Proving the ground-state spin of a seven-site cluster with 11 bonds as the repulsion varies

The seven sites have one orbital each, and the 11 bonds are 1–2–3–4–5–6, 1–5, 2–4, 2–5, 2–6, 4–6 and 5–7. The Hamiltonian is H = −t Σ hᵢⱼ + U Σ nᵢ↑nᵢ↓, where hᵢⱼ = Σσ (c†ᵢσ cⱼσ + h.c.) hops along a bond. Here t = 1, so energies are in units of t.

E(S) is the finite model's lowest energy with nine electrons and total spin S. Which spin is lowest at each point of 12 ≤ U ≤ 24?

Lower bounds are rounded down, intervals where the spin is proved are rounded inwards, and those that contain a crossing outwards. Percentages come from the printed intervals.

The one-electron levels are −3.653, −0.850, −0.259, 0, 1.142, 1.746 and 1.874, so nine free electrons leave an open shell, with one in the orbital at 1.142. Values on a grid prove nothing in between, but each E is a minimum of functions linear in U, and so is concave. It therefore lies above the chord through any two lower bounds, between their points, and below the straight line ⟨H(U)⟩ of any one trial state, whose slope is that state's number of doubly occupied sites. The lower bounds below come from verified Cholesky factorizations (the numbers of multiplets are 490 for S = 1/2 and 224 for S = 3/2; 0.5 s in all), and the lines from the lowest state at each point, rounded upwards.

U | E(1/2) ≥ | line above E(1/2) | E(3/2) ≥ | line above E(3/2) | other spins ≥
12 | 19.0553 | −5.5938 + 2.0541U | 19.1627 | −5.1716 + 2.0279U | 19.4970
18 | 31.2703 | −5.1476 + 2.0233U | 31.2768 | −4.9556 + 2.013U | 31.4970
20 | 35.3115 | −5.0526 + 2.0183U | 35.3001 | −4.9104 + 2.0106U | 35.4970
24 | 43.3700 | −4.9098 + 2.0117U | 43.3353 | −4.8414 + 2.0074U | 43.4970

The lines above E(1/2) from U = 12 and 18 meet at U ≈ 14.48701, at a height of 24.1640. The nearest rival chord, under E(3/2), is at 24.1840 there and clears both ends too, so S = 1/2 on that whole interval. Between U = 18 and 20, the chord under E(3/2) minus the line −5.1476 + 2.0233U above E(1/2) goes from 0.0050 to −0.0183, which gives S = 1/2 from 18 up to 18.42. Between U = 20 and 18, the chord under E(1/2) minus the line −4.9104 + 2.0106U above E(3/2) goes from 0.0099 to −0.0101, which gives S = 3/2 from 20 down to 19.01. The points were chosen one at a time, each near the middle of a long stretch that was still open. Using every interval's chords and the lines from its two ends, they decide this much:

point added | proved | share of the range left open
12 and 24 | S = 1/2 on (12, 14.7); S = 3/2 on (22.21, 24) | 63%
20 | S = 1/2 on (12, 14.9); S = 3/2 on (19.54, 24) | 39%
18 | S = 1/2 on (12, 18.42); S = 3/2 on (19.01, 24) | 4.9%

The doublet and the quartet cross somewhere in 18.42 ≤ U ≤ 19.01. At U = 18 their lines' slopes are 2.0233 and 2.013, so raising U favours the quartet.